Frustrated array of π junctions at offset charge 1/2 on the zigzag chain: moment bootstrap

On the infinite zigzag chain (short bonds join i to i + 1, and long bonds i to i + 2), each site has a phase θ and an integer charge n = −i∂/∂θ. A site has 2 short bonds and 2 long bonds. With ν = n − 1/2 and θ_ij = θ_i − θ_j,
H = ½ Σ ν_i² + (1/8) Σ_short cos θ_ij + (1/16) Σ_long cos θ_ij.
Bound the ground-state energy per site, e.

Bounds and proved ranges are rounded outwards (lower ends down, upper ends up). Gaps come from the rounded bounds.

A first lower bound is an uncertainty relation. Let C + iS = −(1/8) Σ_short exp i(θ − θ_j) − (1/16) Σ_long exp i(θ − θ_j) around a site, so that C² + S² ≤ 9/64. For A = ν − i(0.8)S, A†A ≥ 0 reads ν² ≥ 0.8C − 0.64S². A site's energy is at least ½ν² − ½C ≥ 0.32C² − 0.1C − 0.045, so e ≥ −0.053. Using instead ν² ≥ 1/4 and C ≤ 3/8 gives −1/16.

Trial states give the upper bounds 0.0993 from a mean-field product with ⟨n⟩ = 0.50 and |⟨exp iθ⟩| = 0.55; 0.0964 from a product of clusters of 3 sites; 0.0976, 0.0932, 0.0915 and 0.0914 from matrix-product states of bond dimension 2, 4, 8 and 12.

The bootstrap works with the moments of a large periodic lattice's ground state, which stays a ground state when averaged over the space group, complex conjugation, the global phase and (θ, ν) → (−θ, −ν). Let 1 be a neighbour of site 0 across a short bond and 2 be a neighbour across a long bond, with a prime for another such neighbour, and average over the choices. Products are Weyl-ordered. Then
e = ½⟨ν²⟩ + (1/8)⟨cos(θ₀ − θ₁)⟩ + (1/16)⟨cos(θ₀ − θ₂)⟩.
Minimizing this under constraints that the ground state obeys gives a lower bound. For any operators O, the matrix ⟨O†O′⟩ is positive (positivity), and ⟨[H, O]⟩ = 0 (stationarity). As no O can lower the energy, the matrix G(O, O′) = ½⟨O†[H, O′] + O′†[H, O]⟩ is positive too (stability). For example,
⟨[H, ν₀ exp i(θ₀ − θ₁)]⟩ = 1/16 + (1/16)⟨cos(θ₁ − θ₁′)⟩ + (1/16)⟨cos(θ₁ − θ₂)⟩ − ⟨ν₀ν₁ cos(θ₀ − θ₁)⟩ + ⟨ν₀² cos(θ₀ − θ₁)⟩ − (1/16)⟨cos(2θ₀ − 2θ₁)⟩ − (1/16)⟨cos(2θ₀ − θ₁ − θ₁′)⟩ − (1/16)⟨cos(2θ₀ − θ₁ − θ₂)⟩ = 0
⟨[H, ν₀ exp i(θ₀ − θ₂)]⟩ = 1/32 + (1/8)⟨cos(θ₁ − θ₂)⟩ + (1/32)⟨cos(θ₂ − θ₂′)⟩ − ⟨ν₀ν₂ cos(θ₀ − θ₂)⟩ + ⟨ν₀² cos(θ₀ − θ₂)⟩ − (1/32)⟨cos(2θ₀ − 2θ₂)⟩ − (1/8)⟨cos(2θ₀ − θ₁ − θ₂)⟩ − (1/32)⟨cos(2θ₀ − θ₂ − θ₂′)⟩ = 0
G(ν, ν) = −(1/8)⟨cos(θ₀ − θ₁)⟩ − (1/16)⟨cos(θ₀ − θ₂)⟩
G(exp(iθ), exp(iθ)) = 1/2
G(ν exp(iθ), ν exp(iθ)) = 1/8 + (3/2)⟨ν²⟩ − (1/8)⟨cos(θ₀ − θ₁)⟩ − (1/16)⟨cos(θ₀ − θ₂)⟩
G(exp(iθ), ν exp(iθ)) = 1/4 + ⟨ν²⟩

The first rung is positivity for the operators 1, ν₀, and ν_j and exp ±iθ_0j for the 4 neighbours j of site 0. Later rungs add stationarity and stability, which grow with the moments in use, and these groups of operators (not counting any that the first rung has):
phases (29 operators): exp iθ within seven steps
far (42 operators): ν and exp iθ_ij on bonds with an end within two steps
two-step (20 operators): exp iθ_ik for two-step paths ijk that contain site 0
doubles (44 operators): exp 2iθ_ij on bonds at site 0, and exp ±i(θ_ji + θ_jk) for paths ijk that contain site 0
kicks (26 operators): exp iθ_i times 1, ν_i, ν_j or exp iθ_ij on the same bonds
currents (16 operators): ν_i exp ±iθ_ij there
integers: ⟨O†N(N − 1)O′⟩ is positive for phase factors O, as N = n₀ or n₀ + n_j is a whole number
Each dual certificate is checked in interval arithmetic. Its residual is controlled by a priori bounds from ⟨ν²⟩ ≤ 0.63, which holds because e is at most the energy of n = 0.

Each row keeps the earlier constraints. Where there was a choice, the first column shows the gap that each candidate would leave, and the best was taken. Gaps to 0.0914 are relative to the best trial state's gain over the state n = 0, which is 1/8 − 0.0914 = 0.0336.
gap if added | added | moments | largest matrix | e ≥ | gap | seconds (other candidates excluded)
– | first rung | 15 | 14 | −0.0211 | 335% | 0.01
phases 335%, far 331%, two-step 318%, doubles 312%, kicks 302%, currents 303%, integers 110%, stationarity 335%, stability 335% | integers | 89 | 14 | 0.0543 | 110% | 0.02
phases 110%, far 106%, two-step 90%, doubles 83%, kicks 57%, currents 66%, stationarity 110%, stability 110% | kicks | 107 | 26 | 0.0721 | 57% | 0.04
phases 42%, far 57%, two-step 57%, doubles 55%, currents 54%, stationarity 52%, stability 48% | phases | 179 | 50 | 0.0772 | 42% | 0.08
far 42%, two-step 42%, doubles 42%, currents 39%, stationarity 40%, stability 41% | currents | 183 | 50 | 0.0784 | 39% | 0.09
far 38%, two-step 38%, doubles 38%, stationarity 38%, stability 36% | stability | 526 | 50 | 0.0794 | 36% | 0.3
far 32%, two-step 33%, doubles 34%, stationarity 34% | far | 675 | 72 | 0.0805 | 32% | 0.6
two-step 32%, doubles 29%, stationarity 31% | doubles | 1150 | 116 | 0.0818 | 29% | 2
two-step 27%, stationarity 27% | stationarity | 1150 | 116 | 0.0823 | 27% | 2
– | two-step | 1246 | 130 | 0.0826 | 26% | 3
The last rung has 132 stationarity equations. Its gap is 298% without integers, 33% without currents, 30% without doubles, 29% without stability, 28% without far, 28% without kicks, 27% without stationarity, 27% without two-step and still 26% without phases.

Some optimal moments of the first and last rungs follow. They are uncertified, and quantities at an optimum use their unrounded values. Extremizing a moment on the last rung, with the energy held below the best trial state's, proves a range for it. A dash marks a first-rung moment that isn't in e.
moment | first rung | last rung | proved range
⟨ν²⟩ | 0.029 | 0.254 | 0.251 to 0.275
⟨cos(θ₀ − θ₁)⟩ | −0.20 | −0.27 | −0.41 to −0.08
⟨cos(θ₀ − θ₂)⟩ | −0.18 | −0.18 | −0.41 to 0.21
⟨ν₀ν₁⟩ | – | −0.08 | −0.19 to 0.09
⟨cos(2θ₀ − 2θ₁)⟩ | – | −0.02 | −0.06 to 0.07
At the last optimum, G(exp(iθ), ν exp(iθ))² ≤ G(exp(iθ), exp(iθ)) G(ν exp(iθ), ν exp(iθ)) reads 0.504² ≤ 0.500 × 0.551. In all, 0.0826 ≤ e ≤ 0.0914.

With integers, kicks, phases, currents and stability added, at other Josephson couplings:
factor | e ≥ | trial state's e | ⟨ν²⟩
1/4 | 0.1142 | 0.1171 | 0.2499 to 0.2578
1/2 | 0.1030 | 0.1088 | 0.249 to 0.268
2 | 0.027 | 0.054 | 0.249 to 0.342
4 | −0.089 | −0.033 | 0.24 to 0.45